Exactly solvable pieces for the SU(6) Heisenberg model on the J₁–J₂ pyrochlore lattice, J = (1, 1/3)

SU(6) spins, each with six colours, sit on the infinite J₁–J₂ pyrochlore lattice. Its 3D cell has four sites (A1 to A4), and A2(0,0,1) is A2 shifted by (0,0,1) cells. Each cell's 36 bonds form two symmetry classes:
class 1, J₁ = 1: A1–A2, A1–A2(0,0,1), A1–A3, A1–A3(1,0,0), A1–A4, A1–A4(0,1,0), A2–A3(1,0,0), A2–A3(0,0,−1), A2–A4(0,1,0), A2–A4(0,0,−1), A3–A4, A3–A4(−1,1,0) (first neighbours, making a connected net)
class 2, J₂ = 1/3: A1–A2(−1,0,0), A1–A2(0,−1,0), A1–A2(1,0,1), A1–A2(0,1,1), A1–A3(0,1,0), A1–A3(0,0,−1), A1–A3(1,−1,0), A1–A3(1,0,1), A1–A4(1,0,0), A1–A4(0,0,−1), A1–A4(−1,1,0), A1–A4(0,1,1), A2–A3, A2–A3(0,1,0), A2–A3(1,0,−1), A2–A3(1,−1,−1), A2–A4, A2–A4(1,0,0), A2–A4(0,1,−1), A2–A4(−1,1,−1), A3–A4(−1,0,0), A3–A4(0,1,0), A3–A4(−1,0,−1), A3–A4(0,1,1) (second neighbours, making a connected net)
H = Σ J Pᵢⱼ counts each bond once, and Pᵢⱼ swaps two sites' colours. Bound the ground-state energy per site, e.

Decimal bounds are rounded outwards (lower ones down, upper ones up). Gaps and percentages come from the printed numbers.

Let pₖ be the mean of ⟨P⟩ over class k. The classes have 3 and 6 bonds per site, so e = 3p₁ + 2p₂. An operator inequality on a small piece, averaged over its symmetry copies, constrains p₁ and p₂ in any state. Minimizing e under such constraints gives a lower bound. A piece's sites are numbered as listed. The sum C of all swaps within a set equals Σ (column − row) over the boxes of its Young diagram, which has at most six rows, and subsets' diagrams combine by the Littlewood–Richardson rule. Diagrams are given by row lengths, in the order of the C terms.

Single bonds allow −1 ≤ p₁, p₂ ≤ 1, so e ≥ −5, with the optimum p = (−1, −1).

Stars.
(a) On the six-arm star {A1, A2, A3, A4, A2(0,0,1), A3(1,0,0), A4(0,1,0)}, P₁₂+P₁₃+P₁₄+P₁₅+P₁₆+P₁₇ = C(1…7) − C(2…7) has minimum −5, at [2,1⁵] [2,1⁴] (C = −14, −9), and next −4, for example at [2,2,1³] [2,2,1,1] (C = −9, −5). Its six bonds of class 1 give 6p₁ ≥ −5, which the last optimum's −6 violates.
(b) On the 18-arm star {A1, A2, A3, A4, A2(−1,0,0), A2(0,−1,0), A2(0,0,1), A3(1,0,0), A3(0,1,0), A3(0,0,−1), A4(1,0,0), A4(0,1,0), A4(0,0,−1), A2(1,0,1), A2(0,1,1), A3(1,−1,0), A3(1,0,1), A4(−1,1,0), A4(0,1,1)}, the sum of the 18 swaps = C(1…19) − C(2…19) has minimum −5, at [4³,3,3,1] [4³,3,3] (C = −14, −9), [4⁴,2,1] [4⁴,2] (C = −12, −7), [5,4,3³,1] [5,4,3³] (C = −11, −6) and others, and next −4. Its six class-1 and twelve class-2 bonds give 6p₁ + 12p₂ ≥ −5, which the last optimum's −18 violates.
By (a) and (b), e = (1/3)(6p₁) + (1/6)(6p₁ + 12p₂) ≥ −5/3 − 5/6 = −5/2, now at p = (−5/6, 0).

Simplices gain nothing, as p = (−5/6, 0) still satisfies all 4 inequalities kept for these pieces, which aren't listed here.

Complete multipartite pieces.
(c) On the complete bipartite graph of 2 + 6 sites {A1, A2, A3, A4, A3(1,0,0), A3(0,0,−1), A4(0,1,0), A4(0,0,−1)}, P₁₃+P₁₄+P₁₅+P₁₆+P₁₇+P₁₈+P₂₃+P₂₄+P₂₅+P₂₆+P₂₇+P₂₈ = C(1…8) − C(3…8) − C(1,2) has minimum −8, at [2,2,1⁴] [2,2,1,1] [1,1] (C = −14, −5, −1) and [3,1⁵] [3,1³] [1,1] (C = −12, −3, −1), and next −6, for example at [2³,1,1] [2³] [1,1] (C = −10, −3, −1). Its eight class-1 and four class-2 bonds give 8p₁ + 4p₂ ≥ −8, which the last optimum's −20/3 satisfies.
They gain nothing, as p = (−5/6, 0) still satisfies all 14 inequalities kept for these pieces. The others aren't listed here.

Pieces with weighted inner bonds.
(d) On the triangle {A1, A2, A3}, 2(P₁₂+P₁₃) − P₂₃ = 2C(1…3) − 3C(2,3) has minimum −3, at [1³] [1,1] (C = −3, −1) and [2,1] [2] (C = 0, 1), and next 3, for example at [2,1] [1,1] (C = 0, −1). Its bonds 1–2, 1–3 (class 1) and 2–3 (class 2), counted with their weights, give 4p₁ − p₂ ≥ −3, which the last optimum's −10/3 violates.
By (b) and (d), e = (11/54)(6p₁ + 12p₂) + (4/9)(4p₁ − p₂) ≥ −55/54 − 4/3 = −127/54, now at p = (−41/54, −1/27).

Trial states give upper bounds.
A group of n sites, antisymmetrized in n colours, has P = −1 inside. Between groups of n and m sites with s colours in common, ⟨P⟩ = s/(nm).
Colour {A1, A3, A4, A2(0,0,1)} with 1,2,3,4, {A2, A1(0,0,−1), A3(0,0,−1), A4(0,0,−1)} with 1,4,5,6 and {A1(0,0,1), A3(0,0,1), A4(0,0,1), A2(0,0,2)} with 2,3,5,6, and repeat by (1,0,0), (1,−1,1) and (0,1,2). Then p₁ = (18 × (−1) + 15 × 1/8 + 3 × 1/4)/36 = −41/96 and p₂ = (60 × 1/8 + 12 × 1/4)/72 = 7/48, so e ≤ −95/96 < −0.9895.
Colour {A1, A3, A4, A1(0,0,1), A2(0,0,1), A3(1,0,1)} with 1,2,3,4,5,6 and {A2, A1(0,0,−1), A3(0,0,−1), A4(0,0,−1), A2(−1,0,−1), A4(−1,1,−1)} with 1,2,3,4,5,6, and repeat by (1,0,0), (1,−2,1) and (0,1,1). Then p₁ = (18 × (−1) + 18 × 1/6)/36 = −5/12 and p₂ = (8 × (−1) + 64 × 1/6)/72 = 1/27, so e ≤ −127/108 < −1.1759.
Random colours have e = 5/6, and the second state gains 217/108 on that.

Each row keeps the pieces above it, except in the last column. Gaps run from the exact fractions above to the −127/108 of the second state, relative to that gain.
pieces added | inequalities kept for these pieces (the strongest for each left side) | e ≥ | gap | e ≥ from these and single bonds
single bonds | 4 | −5.0000 | 190% | −5.0000
stars | 4 | −2.5000 | 66% | −2.5000
simplices | 4 | −2.5000 | 66% | −5.0000
complete multipartite pieces | 14 | −2.5000 | 66% | −3.0000
pieces with weighted inner bonds | 174 | −2.3519 | 59% | −3.1819
The last column also rests on:
  8p₁ + 8p₂ ≥ −8, from equal weights on the complete bipartite graph of 2 + 8 sites {A1, A2, A3, A4, A3(1,0,0), A3(0,1,0), A3(0,0,−1), A4(1,0,0), A4(0,1,0), A4(0,0,−1)}
  7p₁ + 4p₂ ≥ −7, from weights 1 (1–3, 1–4, 1–5, 1–6, 1–7, 1–8, 2–3, 2–4, 2–5, 2–6, 2–7, 2–8) and −1 (1–2) on the 8-site piece {A1, A2, A3, A4, A3(1,0,0), A3(0,0,−1), A4(0,1,0), A4(0,0,−1)}
  3p₁ + 8p₂ ≥ −7, from weights 1 (1–3, 1–4, 1–5, 1–6, 1–7, 1–8, 2–3, 2–4, 2–5, 2–6, 2–7, 2–8) and −1 (1–2) on the 8-site piece {A1, A2, A3, A4, A3(0,1,0), A3(0,0,−1), A4(1,0,0), A4(0,0,−1)}
  for complete multipartite pieces, e = (1/4)(8p₁ + 4p₂) + (1/8)(8p₁ + 8p₂) ≥ −2 − 1 = −3
  for pieces with weighted inner bonds, e = (9/22)(7p₁ + 4p₂) + (1/22)(3p₁ + 8p₂) ≥ −63/22 − 7/22 = −35/11
Of the inequalities kept in all rows together, 189 aren't printed above, as no bound in the table needs them.

So −2.3519 ≤ e ≤ −1.1759. The second state leaves slack 53/18 in (b) and 35/27 in (d). Multiplied by 11/54 and 4/9, that is 51% and 49% of the gap of 127/108. With e ≤ −127/108, single bonds and the lettered inequalities force −0.760 ≤ p₁ ≤ −0.171; −0.332 ≤ p₂ ≤ 0.391. Separable pairs have p₁ ≥ 0, so there are entangled bonds in class 1.

Varying J₂ alone also uses:
  12p₂ ≥ −5, from equal weights on the twelve-arm star {A1, A2(−1,0,0), A2(0,−1,0), A3(0,1,0), A3(0,0,−1), A4(1,0,0), A4(0,0,−1), A2(1,0,1), A2(0,1,1), A3(1,−1,0), A3(1,0,1), A4(−1,1,0), A4(0,1,1)}
The bound is then a broken line:
J₂ | optimal p | e ≥
0 to 1 | (−41/54, −1/27) | −41/18 − (2/9)J₂
1 to 2 | (0, −5/12) | −(5/2)J₂